Two-electron density-matrix bounds for HNS with N–S at 2.3 Å, (10e, 8o)

The model geometry is Cs, with these bond lengths in Å: N–S 1.57; N–H 1.03. Angle: H–N–S 109°. From there N–S is set to 2.3 Å, the pieces moving rigidly. H is the Coulomb Hamiltonian of 10 electrons in the 8 natural orbitals of a ¹A′ CASSCF/cc-pVDZ solution, with 7 inner orbitals (6 a′, 1 a″) kept full. This finite model is defined by its integrals in double precision, and its lower bounds say nothing about the continuum.

Orbitals (Cs labels; main atomic weights):
1 (a′): mainly s; S 3s 87%, N 2s 10%
2 (a′): mainly s; N 2s 74%, N 2p 12%
3 (a′): σ(N–H); N 2p 57%, H 1s 36%
4 (a′): σ(N–S); N 2p 51%, S 3p 49%
5 (a″): π(N–S); S 3p 52%, N 2p 48%
6 (a″): π*(N–S); N 2p 52%, S 3p 48%
7 (a′): σ*(N–S); S 3p 49%, N 2p 48%
8 (a′): σ*(N–H); H 1s 58%, N 2p 29%

The determinant Φ with occupations |22222000⟩ lies at −452.2717 hartree. E is H's lowest singlet eigenvalue, in millihartree (mEh) from there, and −E will be called the correlation energy. How closely does each positivity condition bound E, and what does it forbid?

Energy bounds are rounded outwards (lower ones down, upper ones up). The gaps and percentages that follow come from the printed numbers, and are rounded down where marked ≥.

⟨H⟩ is linear in the one- and two-electron density matrices (the moments), so its minimum under conditions that every state obeys is a lower bound, here certified in interval arithmetic. The minimizing moments are called the optimum. With annihilators a, occupations n = a†a and their total N, ⟨B†B⟩ ≥ 0 for any linear combination B of monomials aa (D), a†a† (Q) or a†a (G). For aaa (T1) or a†aa (T2), the three-electron terms cancel in ⟨B†B + BB†⟩ ≥ 0. The moments are spin-invariant, and obey the sum rules ⟨X(N − 10)⟩ = ⟨XS_z⟩ = 0 for X = 1 or a†a. So the 10 electrons form 15 singlet and 30 triplet pairs, and the 6 holes 6 and 9. The 616 distinct moments fill blocks of these sizes.
operators | A′ | A″
D, Q, spin 0 | 24 | 12
D, Q, spin 1 | 16 | 12
G, spin 0 | 40 | 24
G, spin 1 | 40 | 24
T1, spin 1/2 | 94 | 74
T1, spin 3/2 | 26 | 30
T2, spin 1/2 | 288 | 224
T2, spin 3/2 | 120 | 104

H couples Φ by V = 186 mEh to a function with occupations |22220200⟩ that lies Δ = 137 above it, so those two alone reach about Δ/2 − √(V² + Δ²/4) = −130. Full CI (616 ¹A′ functions) gives a state Ψ with the leading weights |22222000⟩ 0.631, |22220200⟩ 0.201, |22211110⟩ 0.061, |22202020⟩ 0.049, |22200220⟩ 0.036, |22022002⟩ 0.0064 and occupations 1.998, 1.994, 1.974, 1.758, 1.450, 0.552, 0.245, 0.028. Ψ proves E ≤ −237.747 and is numerically exact, so a lower bound's gap to that is its own slack. Among cheaper upper bounds, CISD (76 functions) gives −198, CISDT (242 functions) gives −199 and CISDTQ (471 functions) gives −236.29.

In the ladder, Pauli caps each spin orbital at one electron. An eigenvalue is the least value of a condition's mean square over B with coefficients of norm 1, and the last column has those below −10⁻⁵ of the next two conditions, at each optimum.
conditions | E ≥ | gap | gap over −E | seconds | eigenvalues
D | −9852 | 9614.253 | 4044% | 0.2 | Q −4.0, G −20
D+Pauli | −6572 | 6334.253 | 2664% | 0.2 | Q −1.0, G −7.6
DQ | −965 | 727.253 | 306% | 0.2 | G −1.5, T1 −0.48
DG | −312.0 | 74.253 | 31% | 0.4 | Q −0.19, T1 −0.18
DQG | −253.18 | 15.433 | 6.5% | 0.5 | T1 −0.021, T2 −0.038
DQG+T1 | −246.32 | 8.573 | 3.6% | 0.8 | T2 −0.0086
DQG+T2 | −239.337 | 1.590 | 0.67% | 5.8 | –
DQG+T1+T2 | −239.337 | 1.590 | 0.67% | 5.4 | –

D alone lets orbital 1 [mainly s] hold 4.58 electrons, and Pauli closes 34% of the D gap.

The D+Pauli optimum violates Q, for example on orbitals 1 [mainly s] and 4 [σ(N–S)]. For B = a†₁↑a†₄↑, B†B = (1−n₁↑)(1−n₄↑) = 1 − n₁↑ − n₄↑ + n₁↑n₄↑ has the rounded mean 0.000 in Ψ, but −0.620 in that optimum. In all, Q closes 89% of the D+Pauli gap. Imposing this inequality alone gives E ≥ −6555, or 0.3% of the gain from Q. All of Q on these 2 orbitals gives E ≥ −6517, or 1.0% of that gain.

The DQ optimum violates G, for example on orbitals 4 [σ(N–S)], 5 [π(N–S)], 6 [π*(N–S)] and 7 [σ*(N–S)]. Take B₁ = a†₆↑a₅↑, B₂ = a†₅↓a₆↓ and B₃ = a†₄↑a₇↑.
rounded mean of | Ψ | DQ
B₁†B₁ = n₅↑(1−n₆↑) = n₅↑ − n₅↑n₆↑ | 0.706 | 0.528
B₂†B₂ = (1−n₅↓)n₆↓ = n₆↓ − n₅↓n₆↓ | 0.257 | 0.356
B₃†B₃ = (1−n₄↑)n₇↑ = n₇↑ − n₄↑n₇↑ | 0.103 | 0.339
B₁†B₂ = a†₅↑a₆↑a†₅↓a₆↓ = a†₅↑a†₅↓a₆↓a₆↑ | −0.405 | −0.435
B₁†B₃ = a†₅↑a₆↑a†₄↑a₇↑ = −a†₄↑a†₅↑a₇↑a₆↑ | 0.009 | −0.389
B₂†B₃ = a†₆↓a₅↓a†₄↑a₇↑ = −a†₄↑a†₆↓a₇↑a₅↓ | −0.006 | −0.105
For B = B₁ + B₂ + B₃, the last column gives ⟨B†B⟩ = 0.528 + 0.356 + 0.339 − 2×0.435 − 2×0.389 − 2×0.105 = −0.635, against 0.262 in Ψ. In all, G closes 98% of the DQ gap. Imposing this 3×3 block alone gives E ≥ −959, or 0.8% of the gain from G. All of G on these 4 orbitals gives E ≥ −753, or 30% of that gain.

The DG optimum violates Q, for example on orbitals 2 [mainly s], 5 [π(N–S)] and 6 [π*(N–S)]. Take B₁ = a†₆↑a†₆↓, B₂ = a†₅↑a†₅↓ and B₃ = a†₂↑a†₂↓.
rounded mean of | Ψ | DG
B₁†B₁ = (1−n₆↑)(1−n₆↓) = 1 − n₆↑ − n₆↓ + n₆↑n₆↓ | 0.691 | 0.669
B₂†B₂ = (1−n₅↑)(1−n₅↓) = 1 − n₅↑ − n₅↓ + n₅↑n₅↓ | 0.242 | 0.220
B₃†B₃ = (1−n₂↑)(1−n₂↓) = 1 − n₂↑ − n₂↓ + n₂↑n₂↓ | 0.002 | 0.018
B₁†B₂ = a₆↓a₆↑a†₅↑a†₅↓ = a†₅↑a†₅↓a₆↓a₆↑ | −0.405 | −0.398
B₁†B₃ = a₆↓a₆↑a†₂↑a†₂↓ = a†₂↑a†₂↓a₆↓a₆↑ | −0.021 | −0.118
B₂†B₃ = a₅↓a₅↑a†₂↑a†₂↓ = a†₂↑a†₂↓a₅↓a₅↑ | 0.013 | −0.015
For B = B₁ + B₂ + B₃, the last column gives ⟨B†B⟩ = 0.669 + 0.220 + 0.018 − 2×0.398 − 2×0.118 − 2×0.015 = −0.155, against 0.109 in Ψ. In all, Q closes 79% of the DG gap. Imposing this 3×3 block alone gives E ≥ −309.4, or 4.4% of the gain from Q. All of Q on these 3 orbitals gives E ≥ −305.4, or 11% of that gain.

The DQG optimum violates T1, for example on orbitals 4 [σ(N–S)], 5 [π(N–S)], 6 [π*(N–S)] and 7 [σ*(N–S)]. Take B₁ = a₆↓a₅↑a₄↑ and B₂ = a₇↑a₄↓a₄↑ (braces are anticommutators).
rounded mean of | Ψ | DQG
{B₁†, B₁} = n₄↑n₅↑n₆↓ + (1−n₄↑)(1−n₅↑)(1−n₆↓) = 1 − n₄↑ − n₅↑ − n₆↓ + n₄↑n₅↑ + n₄↑n₆↓ + n₅↑n₆↓ | 0.002 | 0.003
{B₂†, B₂} = n₄↑n₄↓n₇↑ + (1−n₄↑)(1−n₄↓)(1−n₇↑) | 0.002 | 0.000
{B₁†, B₂} = [n₄↑ + (1−n₄↑)]a†₅↑a†₆↓a₇↑a₄↓ = a†₅↑a†₆↓a₇↑a₄↓ | 0.000 | 0.007
In the last column B₂ has a mean square of about zero, which by Cauchy–Schwarz leaves no room for such a cross term. For B = B₁ − B₂, ⟨B†B + BB†⟩ = 0.003 + 0.000 − 2×0.007 = −0.011, against 0.004 in Ψ. In all, T1 closes 44% of the DQG gap. Imposing this 2×2 block alone gives E ≥ −253.11, or 1.0% of the gain from T1. All of T1 on these 4 orbitals gives E ≥ −252.25, or 14% of that gain.

The DQG optimum violates T2, for example on orbitals 4 [σ(N–S)], 5 [π(N–S)] and 7 [σ*(N–S)]. Take B₁ = a†₇↓a₇↑a₄↑ and B₂ = a†₅↓a₅↑a₄↑.
rounded mean of | Ψ | DQG
{B₁†, B₁} = n₄↑n₇↑(1−n₇↓) + (1−n₄↑)(1−n₇↑)n₇↓ = n₇↓ + n₄↑n₇↑ − n₄↑n₇↓ − n₇↑n₇↓ | 0.034 | 0.009
{B₂†, B₂} = n₄↑n₅↑(1−n₅↓) + (1−n₄↑)(1−n₅↑)n₅↓ | 0.002 | −0.002
{B₁†, B₂} = [n₄↑ + (1−n₄↑)]a†₅↓a†₇↑a₇↓a₅↑ = a†₅↓a†₇↑a₇↓a₅↑ | −0.002 | 0.012
The last column's −0.002 for B₂ is already impossible, and the cross term makes it worse. For B = B₁ − B₂, ⟨B†B + BB†⟩ = 0.009 − 0.002 − 2×0.012 = −0.017, against 0.040 in Ψ. In all, T2 closes 90% of the DQG gap. Imposing this 2×2 block alone gives E ≥ −252.97, or 1.5% of the gain from T2. All of T2 on these 3 orbitals gives E ≥ −252.86, or 2.3% of that gain.

The DQG+T1 optimum violates T2, for example on orbitals 4 [σ(N–S)], 5 [π(N–S)], 6 [π*(N–S)] and 7 [σ*(N–S)]. Take B₁ = a†₆↓a₆↑a₄↑, B₂ = a†₇↓a₇↑a₄↑ and B₃ = a†₅↓a₅↑a₄↑.
rounded mean of | Ψ | DQG+T1
{B₁†, B₁} = n₄↑n₆↑(1−n₆↓) + (1−n₄↑)(1−n₆↑)n₆↓ = n₆↓ + n₄↑n₆↑ − n₄↑n₆↓ − n₆↑n₆↓ | 0.0302 | 0.0393
{B₂†, B₂} = n₄↑n₇↑(1−n₇↓) + (1−n₄↑)(1−n₇↑)n₇↓ | 0.0344 | 0.0257
{B₃†, B₃} = n₄↑n₅↑(1−n₅↓) + (1−n₄↑)(1−n₅↑)n₅↓ | 0.0018 | 0.0018
{B₁†, B₂} = [n₄↑ + (1−n₄↑)]a†₆↑a†₇↓a₇↑a₆↓ = a†₆↑a†₇↓a₇↑a₆↓ | −0.0308 | −0.0310
{B₁†, B₃} = [n₄↑ + (1−n₄↑)]a†₅↓a†₆↑a₆↓a₅↑ = a†₅↓a†₆↑a₆↓a₅↑ | 0.0021 | −0.0047
{B₂†, B₃} = [n₄↑ + (1−n₄↑)]a†₅↓a†₇↑a₇↓a₅↑ = a†₅↓a†₇↑a₇↓a₅↑ | −0.0024 | 0.0061
For B = 2B₁ + 3B₂ − 3B₃, the last column gives ⟨B†B + BB†⟩ = 4×0.0393 + 9×0.0257 + 9×0.0018 − 12×0.0310 + 12×0.0047 − 18×0.0061 = −0.0207, against 0.0950 in Ψ. In all, T2 closes 81% of the DQG+T1 gap. Imposing this 3×3 block alone gives E ≥ −246.30, or 0.3% of the gain from T2. All of T2 on these 4 orbitals gives E ≥ −246.00, or 4.6% of that gain.

The optima's moments, here and above, are uncertified. In this selection, n with no arrow counts both spins, and S is an orbital's spin.
rounded mean of | Ψ | DQG+T1+T2 | DQG+T1 | DQG | DQ
n₁ | 1.998 | 1.998 | 1.995 | 1.996 | 1.936
n₂ | 1.994 | 1.993 | 1.986 | 1.981 | 1.865
n₃ | 1.974 | 1.973 | 1.968 | 1.966 | 1.675
n₄ | 1.758 | 1.755 | 1.767 | 1.772 | 1.305
n₅ | 1.450 | 1.469 | 1.506 | 1.535 | 1.231
n₆ | 0.552 | 0.534 | 0.506 | 0.492 | 0.886
n₇ | 0.245 | 0.248 | 0.242 | 0.228 | 0.776
n₈ | 0.028 | 0.029 | 0.030 | 0.032 | 0.327
a†₆↑a†₆↓a₅↓a₅↑ | −0.405 | −0.398 | −0.389 | −0.390 | −0.435
a†₇↑a†₇↓a₄↓a₄↑ | −0.266 | −0.266 | −0.259 | −0.267 | −0.390
a†₈↑a†₈↓a₃↓a₃↑ | −0.101 | −0.101 | −0.104 | −0.114 | −0.209
S₆·S₇ | −0.046 | −0.048 | −0.046 | −0.032 | 0.068
S₄·S₅ | −0.046 | −0.048 | −0.048 | −0.037 | 0.051

So −239.337 ≤ E ≤ −237.747. CISD provably holds at least 198/253.18 ≥ 78.2% of the correlation energy by DQG, and 198/239.337 ≥ 82.7% by DQG+T1+T2.